TM gap above band 3 of a square photonic crystal of round rods, with plane group p4mm

Light in the plane of an infinite crystal obeys −∇²E = (2πν)² εE, for the field perpendicular to the plane, where ν is 1 over the vacuum wavelength. The cell is spanned by perpendicular vectors of length 1. With centres in fractional coordinates, ε = 16 in discs of radius 0.07 centred at (0, 1/2) and (1/2, 0); ε = 16 in a disc of radius 0.1 centred at (0, 0); and ε = 1 elsewhere. Bound max ν₃(k) and min ν₄(k) over the Brillouin zone.

Bounds, including that on |k|, are rounded outwards (lower ones down, upper ones up). So are the percentages that bound gap/midgap, which come from the printed bounds on ν.

Wave vectors are listed in the reciprocal basis, so exp(2πi G·r) is periodic for integers G = (h, j), and |G|² = h² + j². The discs fill f = 2×π×0.07² ≈ 0.03079 and π×0.1² ≈ 0.03142 of the cell. So ε has mean 1.933 and Fourier coefficients 15 × Σ f F S, where F = 2J₁(x)/x at x = 2π|G| × radius, and S is the mean of exp(−2πi G·r) over the centres. These are the first few, with each entry calculated from unrounded values:

G | G² | x | F | S | coefficient
(1, 0) | 1 | 0.44, 0.63 | 0.976, 0.951 | 0, 1 | 0.448
(1, 1) | 2 | 0.62, 0.89 | 0.952, 0.904 | −1, 1 | −0.014
(2, 0) | 4 | 0.88, 1.26 | 0.906, 0.815 | 1, 1 | 0.803
(2, 1) | 5 | 0.98, 1.40 | 0.884, 0.773 | 0, 1 | 0.364
(2, 2) | 8 | 1.24, 1.78 | 0.819, 0.654 | 1, 1 | 0.686
(3, 0) | 9 | 1.32, 1.88 | 0.798, 0.617 | 0, 1 | 0.291
(3, 1) | 10 | 1.39, 1.99 | 0.777, 0.581 | −1, 1 | −0.085

Write [g] for a function's matrix in the kept plane waves. Ritz's method, with [ε], gives upper bounds. By Cauchy–Schwarz, multiplication by a positive g is at least the operator that is [1/g]⁻¹ on those waves and 0 on the rest. Apply that to g = c − ε, with a constant c > 16. The omitted waves then decouple and see ε = c. So replacing [ε] by c − [1/g]⁻¹ gives lower bounds, so long as each omitted wave has |k + G|² ≥ cν².

Symmetry and time reversal leave 1/8 of the zone, a triangle with corners Γ = (0, 0), X = (1/2, 0) and M = (1/2, 1/2). There |k| ≤ 0.7072, so c = (least omitted |G| − 0.7072)²/0.89², rounded down, serves up to ν = 0.89. Where a coarse search puts the edges:

waves | next G² | c | ν₃ at Γ | ν₄ at M | time
13 | 5 | 2.95 | ≤ 0.602, no lower bound | ≤ 0.700, no lower bound | 4 ms
45 | 16 | 13.6 | ≤ 0.543, no lower bound | ≤ 0.699, no lower bound | 7 ms
137 | 45 | 45.4 | [0.517, 0.531] | [0.6945, 0.6975] | 53 ms
349 | 113 | 124 | [0.5265, 0.5298] | [0.69657, 0.69696] | 0.4 s

With 349 waves, the symmetry points and corners have:

k | vacuum ν² | ν₃ | ν₄
Γ | 0, 1 (×4) | [0.526, 0.530] | [0.834, 0.836]
X | 1/4 (×2), 5/4 (×4) | [0.517, 0.521] | [0.769, 0.772]
M | 1/2 (×4) | [0.454, 0.458] | [0.696, 0.697]

The quadratic form is convex in k. So on a triangle, the top Ritz value in the centre's three lowest states is greatest at a corner, and bounds ν₃ from above. Five triangles give ν₃ ≤ 0.5409:

corners | its ν there
Γ, (1/4, 0), (1/8, 1/8) | 0.5409, 0.5254, 0.5223
(1/8, 1/8), (1/4, 0), (1/4, 1/4) | 0.5223, 0.5331, 0.4993
(1/4, 0), X, (1/4, 1/4) | 0.5259, 0.5347, 0.5154
(1/4, 1/4), X, (1/2, 1/4) | 0.5195, 0.5407, 0.5013
(1/4, 1/4), (1/2, 1/4), M | 0.5006, 0.5038, 0.4910

For ν₄, take the lower-bound form, replace it by its tangent in k at the centre, and add a large penalty, of rank three, on its own three lowest states there. The least eigenvalue is then at most ν₄², and concave in k, so it's least at a corner. Five triangles give ν₄ ≥ 0.6844:

corners | its ν there
Γ, X, (1/4, 1/4) | 0.8037, 0.7189, 0.7470
(1/4, 1/4), X, (1/2, 1/4) | 0.7343, 0.7514, 0.7277
(1/4, 1/4), (1/2, 1/4), (3/8, 3/8) | 0.7519, 0.7196, 0.7144
(3/8, 3/8), (1/2, 1/4), (1/2, 3/8) | 0.7104, 0.7296, 0.7059
(3/8, 3/8), (1/2, 3/8), M | 0.7109, 0.7052, 0.6844

Now bisect the worst cell repeatedly, each half keeping its parent's bound if that is better.

triangles | max ν₃ ≤ | min ν₄ ≥ | gap/midgap ≥ | time
1 + 1 | 0.5987 | 0.5623 | not proved | 88 ms
5 + 5 | 0.5409 | 0.6844 | 23.4% | 0.5 s
20 + 20 | 0.5298 | 0.6965 | 27.1% | 2.1 s

So 0.5298 < ν < 0.6965 has no TM mode. Conversely ν₃ ≥ 0.5265 at Γ and ν₄ ≤ 0.69696 at M, which encloses both edges and limits the ratio to 27.9%. Before rounding, the cutoff's uncertainty in those two levels makes up nearly all of the enclosures' combined width. Those two Ritz states hold 83% and 3.9% of their electric energy where ε = 16.

TE modes fill this gap: band 2 runs from below 0.485 at X to above 0.854 at Γ.

With 145 waves and other sizes:

radius | max ν₃ | min ν₄
0.055, 0.085 | [0.584, 0.615] | [0.701, 0.704]
0.065, 0.095 | [0.533, 0.556] | [0.696, 0.701]
0.075, 0.105 | [0.490, 0.508] | [0.688, 0.694]
0.085, 0.115 | [0.454, 0.471] | [0.676, 0.684]

Raising ε anywhere lowers every frequency, so 0.615 < ν < 0.676 stays free of TM modes even if each radius errs independently by up to 0.015.